Choosing operators to bound an observable: 3 electrons in 4 orbitals of H₂B···CH₃···CHO with C1 2.80 Å from B and 1.62 Å from C8

The reacting complex H₂B···CH₃···CHO, with C1 2.80 Å from B and 1.62 Å from C8, in a straight line. We keep 3 electrons in 4 localized ROHF/6-31G orbitals of the doublet, and freeze the other 28. Filled in the mean field: 1 = σ(C1–C8). Half filled: 2 = sp(B). Empty: 3 = p(B), 4 = σ*(C1–C8).

Let a_p and b_p remove an up and a down electron from orbital p, and E_pq = a_p†a_q + b_p†b_q. Then H = Σ h_pq E_pq + ½ Σ (pq|rs) (E_pq E_rs − δ_qr E_ps) is defined by these rounded integrals, with h_pq = h_qp and (pq|rs) = (qp|rs) = (rs|pq). Any others are set to zero. That can drop small repulsion integrals, apart from their mean field, which we add to h. With that and the rounding, this H is only a model of the active space. Energies are in millihartree.
h11 = −1532, h22 = −712, h33 = −588, h44 = −716, h12 = −13, h14 = −11, h24 = 51
(11|11) = 653, (11|22) = 181, (11|33) = 147, (11|44) = 598, (22|22) = 511, (22|33) = 431, (22|44) = 194, (33|33) = 482, (33|44) = 156, (44|44) = 596
(12|12) = 6, (14|14) = 152, (23|23) = 41, (24|24) = 8
(11|12) = 38, (11|14) = −19, (11|24) = −33, (22|12) = −25, (22|14) = 28, (22|24) = 35, (33|12) = −19, (33|14) = 20, (33|24) = 32, (44|12) = 32, (44|24) = −29
(12|14) = −14, (12|24) = −5, (13|23) = −2, (14|24) = 15, (23|34) = 5

E₀ is the lowest energy of this finite-basis H for 3 electrons with total spin 1/2. ⟨H⟩ is linear in the moments γ_pq = ⟨E_pq⟩ and Γ(pq|rs) = ⟨E_pq E_rs⟩ − δ_qr γ_ps, the spin-free one- and two-electron reduced density matrices (RDMs). As H is real, we can take the state to be real, with γ_pq = γ_qp and Γ(pq|rs) = Γ(rs|pq) = Γ(qp|sr). Minimizing ⟨H⟩ over all values of the moments that meet a chosen set of necessary conditions is a semidefinite program, and gives a lower bound (the variational 2-RDM method, or bootstrap).

Our operators are the excitations E_pq, the triplet excitations M_pq = √6 b_p†a_q, the singlet pairs S_pq = b_q a_p + b_p a_q, the triplet pairs T_pq = √6 a_q a_p, the hole pairs S† and T†, and c_p = √2 a_p and c†. The square roots only clear fractions. Averaging a state over all directions of its spin leaves γ and Γ unchanged, so we always do so, for trial states too. Then γ and Γ determine the averages of our operators' products. Normal ordering gives
⟨M_pq†M_rs⟩ = 3δ_pr γ_qs − Γ(qp|rs) − 2Γ(qs|rp)
⟨S_pq†S_rs⟩ = Γ(pr|qs) + Γ(ps|qr)
⟨T_pq†T_rs⟩ = Γ(pr|qs) − Γ(ps|qr)
For holes, add 2δ_pq w_rs + 2δ_rs w_pq − δ_ps w_rq − δ_rq w_ps to each Γ(pq|rs), where w = δ − γ.

The N-representability conditions that we impose are:
- Sum rules, two for the number of electrons and one for the total spin: Σ γ_pp = 3, Σ_r Γ(pq|rr) = 2γ_pq and Σ Γ(pq|qp) = 0.
- Box bounds: 0 ≤ γ_pp ≤ 2, 0 ≤ Γ(pp|qq) ≤ 4, and any other γ is within ±1 and Γ within ±2.
- ⟨A†A⟩ ≥ 0 for each single operator A above.
- The square O†O has ⟨O†O⟩ ≥ 0 for every real combination O of the operators in a chosen basis, so that their moment matrix ⟨A†B⟩ is positive semidefinite. It has a block for each type of operator, and the constant 1 counts as type E. Complete blocks give the P (S, T), Q (S†, T†) and G (E, M) conditions.

This H is small enough to diagonalize, so we do that first. To make a trial state, we take the main kets of the exact lowest state, and optimize and round their amplitudes. This trial state, which we don't normalize, gives an upper bound. In its kets, pq creates the singlet pair a_p†b_q† + a_q†b_p†, pp creates a_p†b_p†, and a lone p creates a_p†.
ψ = 500|11 2⟩ − 48|44 2⟩ − 6|22 4⟩ + 6|44 1⟩ − 3|24 1⟩
Its energy is U ≈ −2781.848, and its correlation energy, counted from its first ket, is 14.8. The orbitals hold 1.98, 1.00, 0.00 and 0.02 electrons. By the gap we mean U minus the lower bound, and by a gain or loss a rise or fall of the lower bound. We also solve with complete blocks beforehand, and use that bound and E₀ to judge our progress and decide when to stop.

We want to bound X = γ44 in the lowest state with this number and spin. It is the number of electrons in orbital 4, and is 0.0188 in ψ. That lowest state has ⟨H⟩ ≤ U, so we add that to the conditions, and find the least and the greatest X that they allow. We start from 33 operators, and drop 6 that add little to the energy's bound. That gives this basis:
Block E: all but E31 and E33
Block M: all but M31, M33, M34 and M43

We first find the interval that complete blocks allow, so that we can stop if ours gets nearly as narrow. At each step we look for single operators or groups of up to three that would rule out the solution at either end, and shortlist them by cheap estimates that use ψ. We try each candidate by solving for both ends again, and keep the one that narrows the interval most per operator. Those that we show or work through are picked afterwards: the winner, the best for each end and for the energy, and a sample that favours the better ones. We give each with the lowest eigenvalue that its block would have at each end's solution, and with what it would gain for the energy's own lower bound. The ends are rounded outwards, and their rises and falls follow from the rounded ends. Choices are made before rounding, and ties or very near ties are broken arbitrarily. Gains, losses and computed bounds follow from the rounded gaps, so a very small gain or loss shows as zero. Moments, matrix entries, weights and other diagnostics are each rounded from unrounded values, so they can disagree in the last digits, or show as zero when small. Numbers are computed in floating point unless they are called proved. Proved bounds are also rounded outwards, and the proof rounds U up. By the minimizer we mean the optimal moments, taken near their analytic centre if they aren't unique.

Step 1. Now 0.0020 ≤ X ≤ 0.0551, and the gap is 7.18. We try 10 candidates, and show 6.
The solution with the greatest X has Γ(23|23) = −0.28 (0.00 in ψ; coefficient 41 in ⟨H⟩, counting every term with this moment), Γ(22|22) = 0 and Γ(33|33) = 0. For O = S22 + S33,
⟨O†O⟩ = 2Γ(22|22) + 2Γ(33|33) + 4Γ(23|23) = 0.00 + 0.00 − 1.12 = −1.12, against less than 0.01 in ψ.
add | eigenvalue at the least X | at the greatest | rise of the least X | fall of the greatest | gain for the energy
M33 | −0.00050 | −0.0067 | 0.0000 | 0.0002 | 0.01
M34 | −0.0035 | −0.00046 | 0.0000 | 0.0000 | 0.00
S22, S33 | −0.56 | −0.56 | 0.0088 | 0.0244 | 6.17
S22, S33, S44 | −0.56 | −0.61 | 0.0106 | 0.0281 | 6.64
S22, S44 | −0.066 | −0.29 | 0.0001 | 0.0019 | 0.45
S11†, S22†, S44† | −0.0061 | −0.12 | 0.0001 | 0.0010 | 0.19
We keep S22 and S33.

Step 2. Now 0.0108 ≤ X ≤ 0.0307, and the gap is 1.012. We try 15 candidates, and show 8.
The solution with the greatest X has Γ(24|24) = −0.13 (0.00 in ψ; coefficient 8 in ⟨H⟩), Γ(22|22) = 0 and Γ(44|44) = 0.03. For O = S22 + 0.9 S44,
⟨O†O⟩ = 2Γ(22|22) + 1.62Γ(44|44) + 3.6Γ(24|24) = 0.00 + 0.05 − 0.47 = −0.42, against 0.031 in ψ.
add | at the least | at the greatest | rise | fall | energy
E31 | −0.00078 | −0.0013 | 0.0001 | 0.0002 | 0.020
M33 | −0.00011 | −0.00044 | 0.0001 | 0.0001 | 0.009
M34 | −0.000043 | −0.00047 | 0.0000 | 0.0000 | 0.000
S11 | −0.0035 | −0.011 | 0.0004 | 0.0015 | 0.157
S12 | −0.0072 | −0.011 | 0.0004 | 0.0009 | 0.114
S14 | −0.0016 | −0.0048 | 0.0000 | 0.0001 | 0.003
S44 | −0.15 | −0.23 | 0.0018 | 0.0037 | 0.477
S11†, S22†, S44† | −0.13 | −0.24 | 0.0009 | 0.0025 | 0.313
We keep S44, which takes a singlet pair from σ*(C1–C8).

Step 3. Now 0.01262 ≤ X ≤ 0.02693, and the gap is 0.535. We try 14 candidates, and show 7.
The solution with the greatest X has Γ(12|12) = −0.09 (0.00 in ψ; coefficient 6 in ⟨H⟩), Γ(14|14) = −0.23 (−0.19 in ψ; coefficient 152 in ⟨H⟩), Γ(11|11) = 1.97, Γ(22|22) = 0.000, Γ(24|24) = −0.003 and Γ(44|44) = 0.027. For O = S22 + 0.8 S44 + 0.1 S11,
⟨O†O⟩ = 2Γ(22|22) + 1.28Γ(44|44) + 0.02Γ(11|11) + 3.2Γ(24|24) + 0.4Γ(12|12) + 0.32Γ(14|14) = 0.000 + 0.035 + 0.039 − 0.010 − 0.036 − 0.074 = −0.046, against 0.0031 in ψ.
add | at the least | at the greatest | rise | fall | energy
M33 | −0.000025 | −0.000064 | 0.00001 | 0.00006 | 0.006
M34 | −0.000017 | −0.000054 | 0.00000 | 0.00000 | 0.000
M34, M43 | −0.0018 | −0.0025 | 0.00006 | 0.00017 | 0.017
S11 | −0.016 | −0.031 | 0.00054 | 0.00160 | 0.137
S12 | −0.0047 | −0.0072 | 0.00035 | 0.00072 | 0.075
S14 | −0.0048 | −0.012 | 0.00010 | 0.00035 | 0.028
S11†, S22† | −0.11 | −0.16 | 0.00112 | 0.00206 | 0.215
We keep S11, which takes a singlet pair from σ(C1–C8).

Step 4. Now 0.01316 ≤ X ≤ 0.02533, and the gap is 0.398. We try 13 candidates, and show 7.
The solution with the greatest X has Γ(13|23) = 0.047 (0.00 in ψ; coefficient −4 in ⟨H⟩), Γ(11|22) = 1.97, Γ(12|21) = −0.99 and Γ(33|33) = 0. For O = S33 − 0.1 S12,
⟨O†O⟩ = 2Γ(33|33) + 0.01[Γ(11|22) + Γ(12|21)] − 0.4Γ(13|23) = 0.0000 + 0.0098 − 0.0188 = −0.0090, against 0.010 in ψ.
add | at the least | at the greatest | rise | fall | energy
E31 | −0.00076 | −0.0011 | 0.00008 | 0.00018 | 0.016
M31, M34 | −0.0023 | −0.0034 | 0.00008 | 0.00017 | 0.015
S12 | −0.0068 | −0.010 | 0.00064 | 0.00107 | 0.103
S12, S24 | −0.012 | −0.020 | 0.00096 | 0.00165 | 0.149
S14 | −0.010 | −0.021 | 0.00039 | 0.00101 | 0.080
S24 | −0.0074 | −0.012 | 0.00035 | 0.00082 | 0.069
S11†, S22†, S44† | −0.082 | −0.083 | 0.00095 | 0.00120 | 0.138
We keep S12, which takes a singlet pair from σ(C1–C8) and sp(B).

Step 5. Now 0.01380 ≤ X ≤ 0.02426, and the gap is 0.295. We try 11 candidates, and show 7.
The solution with the greatest X has Γ(12|42) = −0.010 (0.000 in ψ; coefficient −10 in ⟨H⟩). For A = S14† and B = S22†,
⟨A†A⟩ = 2 − γ11 − γ44 + Γ(11|44) + Γ(14|41) = 0.000
⟨A†B⟩ = 2Γ(12|42) = −0.021, ⟨B†B⟩ = 4 − 4γ22 + 2Γ(22|22) = 0.003
So O = A + 0.9B has ⟨O†O⟩ = −0.035, against 0.0012 in ψ.
add | at the least | at the greatest | rise | fall | energy
M33 | −0.00020 | −0.00025 | 0.00000 | 0.00001 | 0.000
M34 | −0.00039 | −0.00069 | 0.00000 | 0.00001 | 0.000
M43 | −0.00068 | −0.00091 | 0.00001 | 0.00002 | 0.002
S14 | −0.011 | −0.021 | 0.00060 | 0.00117 | 0.088
S24 | −0.0023 | −0.0039 | 0.00032 | 0.00058 | 0.046
S11†, S22† | −0.072 | −0.068 | 0.00116 | 0.00117 | 0.124
S14†, S22† | −0.011 | −0.019 | 0.00051 | 0.00106 | 0.077
We keep S14, which takes a singlet pair from σ(C1–C8) and σ*(C1–C8).

Step 6. Now 0.01440 ≤ X ≤ 0.02309, and the gap is 0.207. We try 11 candidates, and show 9.
The solution with the greatest X has Γ(12|12) = −0.040 (0.00 in ψ; coefficient 6 in ⟨H⟩), γ11 = 1.977, γ22 = 1, Γ(11|11) = 1.976 and Γ(22|22) = 0.001. For O = S22† + 0.8 S11†,
⟨O†O⟩ = [4 − 4γ22 + 2Γ(22|22)] + 0.64[4 − 4γ11 + 2Γ(11|11)] + 3.2Γ(12|12) = 0.002 + 0.028 − 0.128 = −0.098, against 0.024 in ψ.
add | at the least | at the greatest | rise | fall | energy
E31 | −0.000026 | −0.000027 | 0.00000 | 0.00002 | 0.001
M31 | −0.000001 | −0.000003 | 0.00000 | 0.00000 | 0.000
M43 | −0.00088 | −0.0013 | 0.00002 | 0.00003 | 0.002
S24 | −0.0016 | −0.0026 | 0.00038 | 0.00043 | 0.038
S11†, S22† | −0.060 | −0.060 | 0.00120 | 0.00118 | 0.103
S11†, S22†, S44† | −0.072 | −0.078 | 0.00137 | 0.00149 | 0.118
T13, T23, T34 | −0.00061 | −0.00082 | 0.00005 | 0.00008 | 0.006
T14, T24 | −0.00022 | −0.000076 | 0.00006 | 0.00001 | 0.003
T23, T34 | −0.00058 | −0.00071 | 0.00004 | 0.00007 | 0.005
We keep S11† and S22†.

Step 7. Now 0.01560 ≤ X ≤ 0.02191, and the gap is 0.104. We try 16 candidates, and show 8.
The solution with the greatest X has Γ(23|43) = −0.0034 (0.0000 in ψ; coefficient 10 in ⟨H⟩), Γ(22|44) = 0.021, Γ(24|42) = −0.011 and Γ(33|33) = 0.0002. For O = S33 + 0.5 S24,
⟨O†O⟩ = 2Γ(33|33) + 0.25[Γ(22|44) + Γ(24|42)] + 2Γ(23|43) = 0.0004 + 0.0025 − 0.0068 = −0.0039, against 0.0024 in ψ.
add | at the least | at the greatest | rise | fall | energy
E31 | −0.000075 | −0.000062 | 0.00003 | 0.00003 | 0.002
M43 | −0.0037 | −0.0032 | 0.00010 | 0.00009 | 0.006
S24 | −0.0037 | −0.0042 | 0.00031 | 0.00039 | 0.020
S14† | −0.000016 | −0.00014 | 0.00000 | 0.00002 | 0.000
S44† | −0.0062 | −0.010 | 0.00017 | 0.00031 | 0.015
T13, T23 | −0.00071 | −0.00083 | 0.00004 | 0.00005 | 0.003
T13, T23, T34 | −0.0020 | −0.0017 | 0.00017 | 0.00018 | 0.011
T12†, T14† | 0.0002 | −0.00033 | 0.00000 | 0.00006 | 0.001
We keep S24, which takes a singlet pair from sp(B) and σ*(C1–C8).

Step 8. Now 0.01591 ≤ X ≤ 0.02152, and the gap is 0.084. We try 12 candidates, and show 6.
The solution with the greatest X has Γ(24|33) = −0.0016 (0.0000 in ψ; coefficient 64 in ⟨H⟩). For A = M43 and B = M23,
⟨A†A⟩ = 3γ33 − 2Γ(33|44) − Γ(34|43) = 0.0002
⟨A†B⟩ = −Γ(23|34) − 2Γ(24|33) = 0.0035, ⟨B†B⟩ = 3γ33 − 2Γ(22|33) − Γ(23|32) = 0.0007
So O = A − 0.9B has ⟨O†O⟩ = −0.0055, against 0 in ψ.
add | at the least | at the greatest | rise | fall | energy
M43 | −0.0031 | −0.0031 | 0.00022 | 0.00032 | 0.015
S23, S34 | −0.0018 | −0.0017 | 0.00025 | 0.00037 | 0.017
S12† | −0.0010 | −0.0014 | 0.00010 | 0.00016 | 0.007
S14† | −0.000014 | −0.000094 | 0.00000 | 0.00002 | 0.000
S24† | −0.000023 | −0.000030 | 0.00000 | 0.00001 | 0.000
T23, T34 | −0.0013 | −0.0013 | 0.00018 | 0.00029 | 0.013
We keep M43, which moves an electron from p(B) to σ*(C1–C8) and flips its spin.

Step 9. Now 0.01613 ≤ X ≤ 0.02120, and the gap is 0.069. We try 12 candidates, and show 6.
The solution with the greatest X has Γ(12|12) = −0.004 (0.000 in ψ; coefficient 6 in ⟨H⟩). For A = S11†, B = S22† and C = S44†,
⟨A†A⟩ = 4 − 4γ11 + 2Γ(11|11) = 0.042
⟨A†B⟩ = 2Γ(12|12) = −0.0090, ⟨B†B⟩ = 4 − 4γ22 + 2Γ(22|22) = 0.002
⟨A†C⟩ = 2Γ(14|14) = −0.402, ⟨B†C⟩ = 2Γ(24|24) = 0.001, ⟨C†C⟩ = 4 − 4γ44 + 2Γ(44|44) = 3.96
So O = A + 0.9B + 0.1C has ⟨O†O⟩ = −0.013, against 0.0011 in ψ.
add | at the least | at the greatest | rise | fall | energy
E31 | −0.000003 | −0.000009 | 0.00000 | 0.00000 | 0.000
S13, S23, S34 | −0.00021 | −0.00021 | 0.00005 | 0.00007 | 0.003
S12† | −0.00068 | −0.0011 | 0.00006 | 0.00012 | 0.005
S44† | −0.0056 | −0.0075 | 0.00020 | 0.00031 | 0.013
T23, T34 | −0.00020 | −0.00044 | 0.00001 | 0.00003 | 0.001
T12†, T14† | −0.000052 | −0.00025 | 0.00000 | 0.00005 | 0.001
We keep S44†, which puts a singlet pair into σ*(C1–C8).

Step 10. Now 0.01633 ≤ X ≤ 0.02089, and the gap is 0.056. We try 12 candidates, and show 6.
The solution with the greatest X has Γ(24|33) = −0.00026 (0.00000 in ψ; coefficient 64 in ⟨H⟩). For A = S23 and B = S34,
⟨A†A⟩ = Γ(22|33) + Γ(23|32) = 0
⟨A†B⟩ = Γ(23|34) + Γ(24|33) = −0.00013, ⟨B†B⟩ = Γ(33|44) + Γ(34|43) = 0
So O = A + B has ⟨O†O⟩ = −0.00026, against 0 in ψ.
add | at the least | at the greatest | rise | fall | energy
E31 | −0.000007 | −0.000008 | 0.00000 | 0.00000 | 0.000
S13, S34 | −0.000008 | −0.000010 | 0.00000 | 0.00000 | 0.000
S23, S34 | −0.00010 | −0.00013 | 0.00004 | 0.00005 | 0.002
S14† | −0.00011 | −0.00017 | 0.00002 | 0.00007 | 0.002
T23, T34 | −0.00030 | −0.00038 | 0.00003 | 0.00004 | 0.002
T12†, T14† | −0.000048 | −0.00020 | 0.00000 | 0.00003 | 0.001
We keep S14†, which puts a singlet pair into σ(C1–C8) and σ*(C1–C8).

Step 11. Now 0.01635 ≤ X ≤ 0.02082, and the gap is 0.054. We try 11 candidates, and show 5.
The solution with the greatest X has γ44 = 0.0208 (0.0188 in ψ) and Γ(11|24) = 0.0030 (−0.0001 in ψ; coefficient −66 in ⟨H⟩). For A = S14† and B = S12†,
⟨A†A⟩ = 2 − γ11 − γ44 + Γ(11|44) + Γ(14|41) = 0.000044
⟨A†B⟩ = −γ24 + Γ(11|24) + Γ(12|41) = 0.00110, ⟨B†B⟩ = 2 − γ11 − γ22 + Γ(11|22) + Γ(12|21) = 0.0117
So O = A − 0.1B has ⟨O†O⟩ = −0.000059, against 0.000029 in ψ.
add | at the least | at the greatest | rise | fall | energy
E31 | −0.000008 | −0.000010 | 0.00000 | 0.00000 | 0.000
S23, S34 | −0.00011 | −0.00015 | 0.00003 | 0.00006 | 0.002
S12† | −0.000067 | −0.000080 | 0.00009 | 0.00016 | 0.005
S24† | −0.00010 | −0.000005 | 0.00001 | 0.00000 | 0.000
T23, T34 | −0.00032 | −0.00042 | 0.00002 | 0.00004 | 0.001
We keep S12†, which puts a singlet pair into σ(C1–C8) and sp(B).

Step 12. Now 0.01644 ≤ X ≤ 0.02066, and the gap is 0.049. We try 9 candidates, and show 4.
The solution with the greatest X has this moment matrix. For A = T23 and B = T34,
⟨A†A⟩ = Γ(22|33) − Γ(23|32) = 0
⟨A†B⟩ = Γ(23|34) − Γ(24|33) = 0.00028, ⟨B†B⟩ = Γ(33|44) − Γ(34|43) = 0.00003
So O = A − B has ⟨O†O⟩ = −0.00053, against 0 in ψ.
add | at the least | at the greatest | rise | fall | energy
M33 | −0.000048 | −0.000018 | 0.00001 | 0.00000 | 0.001
M34 | −0.000003 | −0.000003 | 0.00000 | 0.00000 | 0.000
S24† | −0.00017 | −0.00017 | 0.00017 | 0.00022 | 0.009
T23, T34 | −0.00014 | −0.00027 | 0.00002 | 0.00002 | 0.001
We keep S24†, which puts a singlet pair into sp(B) and σ*(C1–C8).

We have added 14 operators. We stop here, because little is left to gain in this way. A greedy search for the energy's bound, in which we allow larger groups, would have added the same ones.
basis | least X | greatest X | energy's gap
chosen for X | 0.0166 | 0.0205 | 0.040
complete | 0.0167 | 0.0203 | 0.035

For a proof, we bound H + fX from below with our basis, where 1/|f| is about the multiplier of the energy condition at each end. The certificates, rounded to rational numbers and verified in exact arithmetic, prove that in every state with this number and spin:
⟨H⟩ + 44X ≥ −2781.118, so ⟨H⟩ ≤ −2781.848 gives X ≥ 0.0165.
⟨H⟩ − 40X ≥ −2782.666, so ⟨H⟩ ≤ −2781.848 gives X ≤ 0.0205.
So we have proved 0.0165 ≤ X ≤ 0.0205 in the lowest state of this H with this number and spin. The exact state from our earlier diagonalization has X ≈ 0.0184.